Handy–Bessis bounds for the well 2 cosh x

A particle on the whole line has H = ½p² + V, with V = 2 cosh x and ħ = m = 1. Bound the lowest level, E₀.

Bounds are rounded outwards (lower ones down, upper ones up). Widths and widening factors come from the printed numbers.

In z = eˣ the potential is z + z⁻¹, and a prime is d/dx = z d/dz. The lowest state has no node, so μₜ = ∫zᵗψ dx are the moments of a positive measure. For a test function h, (H − E)h = R with
  R = −0.5h″ + (z + z⁻¹ − E)h.
At E = E₀, ∫Rψ dx = 0. Taking h = zᵗ for any integer t gives
  μₜ₊₁ − [0.5t² + E]μₜ + μₜ₋₁ = 0
With μ₀ = 1 and μ₋ₜ = μₜ, in terms of E alone,
  μ₁ = 0.5E
  μ₂ = −1 + 0.25E + 0.5E²
  μ₃ = −2 − E + 1.25E² + 0.5E³
  μ₄ = −8 − 6.75E + 4.125E² + 3.5E³ + 0.5E⁴
  μ₅ = −62 − 61E + 25E² + 31.625E³ + 7.5E⁴ + 0.5E⁵

Their Hankel matrix must be positive, also when weighted by z. Where that fails, some h has R > 0, which the integral above forbids at E₀. At E = 2.3,
  h = z² − 10z + 37.2 − 10z⁻¹ + z⁻²
  h″ = 4z² − 10z − 10z⁻¹ + 4z⁻²
  R = z³ − 14.3z² + 66.2z − 105.56 + 66.2z⁻¹ − 14.3z⁻² + z⁻³
R is positive for z > 0, with minimum 0.24 at z ≈ 1.00. As h > 0 too, the local energy E + R/h exceeds E, and E₀ > 2.3 (Barta).
At E = 2.4,
  h = z⁴ − 50z³ + 1000z² − 7000z + 20400 − 7000z⁻¹ + 1000z⁻² − 50z⁻³ + z⁻⁴
  h″ = 16z⁴ − 450z³ + 4000z² − 7000z − 7000z⁻¹ + 4000z⁻² − 450z⁻³ + 16z⁻⁴
  R = z⁵ − 60.4z⁴ + 1346z³ − 11450z² + 41700z − 62960 + 41700z⁻¹ − 11450z⁻² + 1346z⁻³ − 60.4z⁻⁴ + z⁻⁵
R is positive for z > 0, with minimum 110 at z ≈ 1.00. Also h > 0, so E₀ > 2.4.
At E = 3.3,
  h = z⁵ − 70z⁴ + 2000z³ − 25000z² + 150000z − 352000 + 150000z⁻¹ − 25000z⁻² + 2000z⁻³ − 70z⁻⁴ + z⁻⁵
  h″ = 25z⁵ − 1120z⁴ + 18000z³ − 100000z² + 150000z + 150000z⁻¹ − 100000z⁻² + 18000z⁻³ − 1120z⁻⁴ + 25z⁻⁵
  R = z⁶ − 85.8z⁵ + 2792z⁴ − 40670z³ + 284500z² − 947000z + 1461600 − 947000z⁻¹ + 284500z⁻² − 40670z⁻³ + 2792z⁻⁴ − 85.8z⁻⁵ + z⁻⁶
R is positive for z > 0, with minimum 910 at z ≈ 0.373 and 2.68. Here h changes sign at z ≈ 0.235 and 4.25. Kept only where h < 0, so that hR < 0, the test function is a trial state of energy below E, so E₀ < 3.3.
At E = 3,
  h = z⁷ − 200z⁶ + 15000z⁵ − 500000z⁴ + 8500000z³ − 75100000z² + 349000000z − 719400000 + 349000000z⁻¹ − 75100000z⁻² + 8500000z⁻³ − 500000z⁻⁴ + 15000z⁻⁵ − 200z⁻⁶ + z⁻⁷
  h″ = 49z⁷ − 7200z⁶ + 375000z⁵ − 8000000z⁴ + 76500000z³ − 300400000z² + 349000000z + 349000000z⁻¹ − 300400000z⁻² + 76500000z⁻³ − 8000000z⁻⁴ + 375000z⁻⁵ − 7200z⁻⁶ + 49z⁻⁷
  R = z⁸ − 227.5z⁷ + 19201z⁶ − 732700z⁵ + 14015000z⁴ − 139350000z³ + 733000000z² − 2016000000z + 2856200000 − 2016000000z⁻¹ + 733000000z⁻² − 139350000z⁻³ + 14015000z⁻⁴ − 732700z⁻⁵ + 19201z⁻⁶ − 227.5z⁻⁷ + z⁻⁸
R is positive for z > 0, with minimum 1.5×10⁵ at z ≈ 0.450 and 2.22. Here h changes sign at z ≈ 0.222 and 4.51, so E₀ < 3.
The table has the best bounds found as more moments are used, each with an exactly checked h. Diagonalization guides the search for E. The interval's width is relative to the first excitation energy, E₁ − E₀ ≈ 1.53.

moments | matrix size | E₀ | width | seconds
z⁻¹ to z | 2 | ≥ 1.99 | — | 0.02
z⁻² to z² | 3 | ≥ 1.99 | — | 0.02
z⁻³ to z³ | 4 | ≥ 2.32 | — | 0.03
z⁻⁴ to z⁴ | 5 | [2.32, 4.01] | 1.1 | 0.04
z⁻⁵ to z⁵ | 6 | [2.49, 4.01] | 0.99 | 0.05
z⁻⁶ to z⁶ | 7 | [2.49, 3.11] | 0.41 | 0.05
z⁻⁷ to z⁷ | 8 | [2.59, 3.11] | 0.34 | 0.06
z⁻⁸ to z⁸ | 9 | [2.59, 2.91] | 0.21 | 0.07
z⁻¹⁰ to z¹⁰ | 11 | [2.64, 2.84] | 0.13 | 0.09
z⁻¹² to z¹² | 13 | [2.67, 2.80] | 0.085 | 0.1
z⁻¹⁴ to z¹⁴ | 15 | [2.696, 2.776] | 0.052 | 0.2
z⁻¹⁶ to z¹⁶ | 17 | [2.708, 2.765] | 0.037 | 0.2

With moments from z⁻¹² to z¹²: leaving out the matrix weighted by z widens the interval to [2.49, 2.80], by a factor of 2.4.